Ground state of 27 particles with the inverse-cube repulsion 1/r³ on a ring torus

27 identical classical particles lie on the torus (ρ − 1.25)² + z² = 1 (ρ is the distance from the z axis). Each of the 351 pairs adds v = 1/r³, with r the straight-line distance. Enclose the lowest energy E₀ over all configurations.

Bounds are rounded outwards (lower ones down, upper ones up). Gaps come from the printed bounds, and shares of the gap are rounded so that they add up.

The tangent in r² at r = 3.24 gives v ≥ 0.073502 − 0.0042012r² (rounded outwards). All points lie in a ball of squared radius 5.0625, so Σ_pairs r² ≤ 3690.5625, and E₀ ≥ 10.2. A regular 27-gon at ρ = 2.25 has the distances 0.522, 1.038, 1.539, 2.02, 2.473, 2.893, 3.273, 3.61, 3.897, 4.132, 4.311, 4.432, 4.492. Unrounded, they give v = 7.01, 0.895, 0.274, 0.121, 0.0661, 0.0413, 0.0285, 0.0213, 0.0169, 0.0142, 0.0125, 0.0115, 0.0110, so E₀ ≤ 231.

The best of 600 numerical descents (point group C2), with its particles grouped by place on the meridian, and with distances and energies from the unrounded positions:
particles | ρ | z | azimuths φ (°) | nearest r | Σv within
1 | 0.686 | 0.826 | 308 | 1.308 | 0
3 | 1.14 to 1.28 | 0.99 to 1 | 58 139 211 | 1.26 to 1.31 | 0.692
19 | 1.7 to 2.25 | −0.89 to 0.89 | 0 2 35 39 69 99 103 135 138 170 177 203 225 237 261 273 295 321 328 | 1.2 to 1.35 | 20.638
3 | 1.14 to 1.28 | −1 to −0.99 | 79 287 359 | 1.26 to 1.31 | 0.692
1 | 0.686 | −0.826 | 190 | 1.308 | 0
Pairs between rows add 0.674 (1 with 2), 2.396 (1 with 3), 0.317 (1 with 4), 0.121 (1 with 5), 6.907 (2 with 3), 0.517 (2 with 4), 0.317 (2 with 5), 6.907 (3 with 4), 2.396 (3 with 5), 0.674 (4 with 5). The total, verified and rounded up, gives E₀ ≤ 43.25.

Let K(x, x′) = Σ_m K_m(s, s′) cos m(φ − φ′), s being the place on the meridian. If each K_m is a positive semidefinite form in a few functions of s, then Σ_ij K, with i = j included, is a sum of squares. Subtracting it and sharing the one-body terms among the pairs gives E₀ ≥ 351 min [v − 2K(x, x′) + W(x) + W(x′)] with W = −K(x, x)/26. With functions adapted to the trial configuration above, a semidefinite program picks K at sampled positions, and the minimum is then bounded rigorously on small cells that cover all positions. Its dual, the relaxed optimum, is a pair distribution that no configuration need have. The table gives its (uncertified) particle count and mean z in zones cut midway between the rows above. Gaps are relative to 27a|v′(a)| = 40.5, with a = 1.26 the median nearest distance.
functions for m = 0, 1, … | relaxed optimum | lower bound | gap | seconds
4 3 2 1 | 0.12 at 0.82, 1.7 at 0.99, 23.37 at ≈0, 1.68 at −0.98, 0.13 at −0.82 | 27.3 | 39% | 7.1
6 4 3 2 2 1 | 0.5 at 0.83, 2.84 at 0.99, 20.17 at ≈0, 2.97 at −0.99, 0.52 at −0.87 | 36.09 | 18% | 6.3
9 7 5 4 3 3 2 1 1 | 0.55 at 0.56, 3.16 at 0.99, 19.81 at −0.01, 2.79 at −0.99, 0.69 at −0.67 | 41.70 | 3.8% | 7.8
12 11 9 7 6 5 5 4 3 2 2 1 | 0.98 at 0.84, 3.21 at 0.99, 18.62 at ≈0, 3.23 at −0.99, 0.96 at −0.84 | 42.70 | 1.4% | 14
13 12 11 10 9 7 7 6 5 4 3 3 2 1 1 | 0.99 at 0.86, 2.89 at 0.99, 19.29 at ≈0, 3.01 at −0.99, 0.82 at −0.85 | 42.75 | 1.2% | 22

Of the best kernel's gap of 0.50 (with shares from unrounded values), 34% is the trial's Σ_ij K, led by m = 6 (7%), m = 5 (5%), m = 1 (4%) and m = 3 (4%). Passing from sampled positions to whole cells loses 19%, and the rest is pairs above the minimum.

In all, 42.75 ≤ E₀ ≤ 43.25, a gap of 1.2% against the tangent's 82%.